Ground-state positivity for six Pauli strings on five qubits

Each site has a spin ½ with Pauli matrices X, Y, Z, and a string is a product of these. Without a trial state, bound ⟨O⟩ from below in every ground state, for
  (a) H = −Z₄ + X₅ − X₁X₄ − Y₁X₄ + Z₃Z₅ − Z₁X₂X₄
    O = −X₅
  (b) H = Z₄ − X₅ − 2X₁X₄ − 2Y₁X₄ − 2Z₃Z₅ − Z₁X₂X₄
    O = −Z₄
  (c) H = Z₄ − 2X₅ + 2X₁X₄ + 2Y₁X₄ − Z₃Z₅ − 2Z₁X₂X₄
    O = Z₁X₂X₄
  (d) H = −3Z₄ − 2X₅ + 2X₁X₄ − Y₁X₄ − 3Z₃Z₅ − 3Z₁X₂X₄
    O = −X₁X₄

Lower bounds are rounded down. Percentages come from the rounded numbers as printed.

(a) No operator A can lower a ground state's energy E₀, so ⟨A†[H, A]⟩ = ⟨A†(H − E₀)A⟩ ≥ 0. Write Re for the Hermitian part. A commutator with H has mean 0 in any eigenstate. Take
  A₁ = 7Z₃Z₅ + 5iZ₃Y₅
    [H, A₁] = −14iZ₃Y₅ − 10Z₃Z₅ + 10X₅
    Re(A₁†[H, A₁]) = −140 − 148X₅ − 50Z₃Z₅
  i[H, Z₃Y₅]/2 = −Z₃Z₅ + X₅, whose mean is 0
Let W = Re(A₁†[H, A₁]) − 50(i[H, Z₃Y₅]/2), and compare it with O term by term:
operator | coefficient in W | in 198·O
X₅ | −148 − 50 = −198 | −198
Z₃Z₅ | −50 − 50·(−1) = 0 | 0
1 | −140 | 0
So 198·O = W + 140. As ⟨W⟩ ≥ 0, ⟨O⟩ ≥ 70/99 ≥ 0.7070.

Numerically (uncertified) the least mean is 0.7071, of which the bound proves over 99%.

(b) Take
  A₁ = 2Y₄ + 3iX₁Z₄
    [H, A₁] = −4iX₄ − 8iX₁Z₄ − 12Y₄ − 8iY₁Z₄ − 4iZ₁X₂Z₄
    Re(A₁†[H, A₁]) = −48 − 8Z₄ + 52X₁X₄ + 16Y₁X₄ + 8Z₁X₂X₄
  i[H, X₁Y₄]/2 = X₁X₄ + 2Z₄, whose mean is 0
  i[H, Y₁Y₄]/2 = Y₁X₄ + 2Z₄, whose mean is 0
  i[H, Z₁X₂Y₄]/2 = Z₁X₂X₄ + Z₄, whose mean is 0
Let W = Re(A₁†[H, A₁]) − 52(i[H, X₁Y₄]/2) − 12(i[H, Y₁Y₄]/2) − 8(i[H, Z₁X₂Y₄]/2):
operator | in W | in 144·O
Z₄ | −8 − 52·2 − 12·2 − 8 = −144 | −144
X₁X₄ | 52 − 52 = 0 | 0
Y₁X₄ | 16 − 12 = 4 | 0
Z₁X₂X₄ | 8 − 8 = 0 | 0
1 | −48 | 0
So 144·O = W + 48 − 4Y₁X₄. As ⟨W⟩ ≥ 0 and no string's mean exceeds 1 in size, ⟨O⟩ ≥ (48 − 4)/144 = 11/36 ≥ 0.3055.

Numerically the least mean is 0.316, of which the bound proves 97%.

(c) Take
  A₁ = 2Z₂ − iZ₁Y₂X₄
    [H, A₁] = 2Z₁Y₂Y₄ − 4Y₁Y₂ + 4X₁Y₂ + 8iZ₁Y₂X₄ − 4Z₂
    Re(A₁†[H, A₁]) = −16 − 2Z₄ − 4X₁X₄ − 4Y₁X₄ + 20Z₁X₂X₄
  i[H, Z₁X₂Y₄]/2 = Z₁X₂X₄ + 2Z₄, whose mean is 0
  i[H, Y₁X₂]/2 = −2Z₁X₂X₄ − 2X₁X₄, whose mean is 0
  i[H, X₁X₂]/2 = 2Z₁X₂X₄ + 2Y₁X₄, whose mean is 0
Let W = 5Re(A₁†[H, A₁]) + 5(i[H, Z₁X₂Y₄]/2) − 10(i[H, Y₁X₂]/2) + 10(i[H, X₁X₂]/2):
operator | in W | in 145·O
Z₁X₂X₄ | 5·20 + 5 − 10·(−2) + 10·2 = 145 | 145
Z₄ | 5·(−2) + 5·2 = 0 | 0
X₁X₄ | 5·(−4) − 10·(−2) = 0 | 0
Y₁X₄ | 5·(−4) + 10·2 = 0 | 0
1 | 5·(−16) = −80 | 0
So 145·O = W + 80. Thus ⟨O⟩ ≥ 16/29 ≥ 0.5517.

Numerically the least mean is 0.555, of which the bound proves over 99%.

(d) Take
  A₁ = Y₄ + 2iZ₁X₂Z₄
    [H, A₁] = 6iX₄ + 4iX₁Z₄ − 2iY₁Z₄ − 6iZ₁X₂Z₄ − 12Y₄
    Re(A₁†[H, A₁]) = −24 + 6Z₄ − 4X₁X₄ + 2Y₁X₄ + 30Z₁X₂X₄
  i[H, X₁Y₄]/2 = −3X₁X₄ − 2Z₄, whose mean is 0
  i[H, Z₁]/2 = 2Y₁X₄ + X₁X₄, whose mean is 0
  i[H, Y₁X₂]/2 = −2Z₁X₂X₄ − 3X₁X₄, whose mean is 0
Let W = 5Re(A₁†[H, A₁]) + 13(i[H, X₁Y₄]/2) − 5(i[H, Z₁]/2) + 75(i[H, Y₁X₂]/2):
operator | in W | in 289·O
X₁X₄ | 5·(−4) + 13·(−3) − 5 + 75·(−3) = −289 | −289
Z₄ | 5·6 + 13·(−2) = 4 | 0
Y₁X₄ | 5·2 − 5·2 = 0 | 0
Z₁X₂X₄ | 5·30 + 75·(−2) = 0 | 0
1 | 5·(−24) = −120 | 0
So 289·O = W + 120 − 4Z₄. Thus ⟨O⟩ ≥ (120 − 4)/289 = 116/289 ≥ 0.4013.

Numerically the least mean is 0.417, of which the bound proves 96%.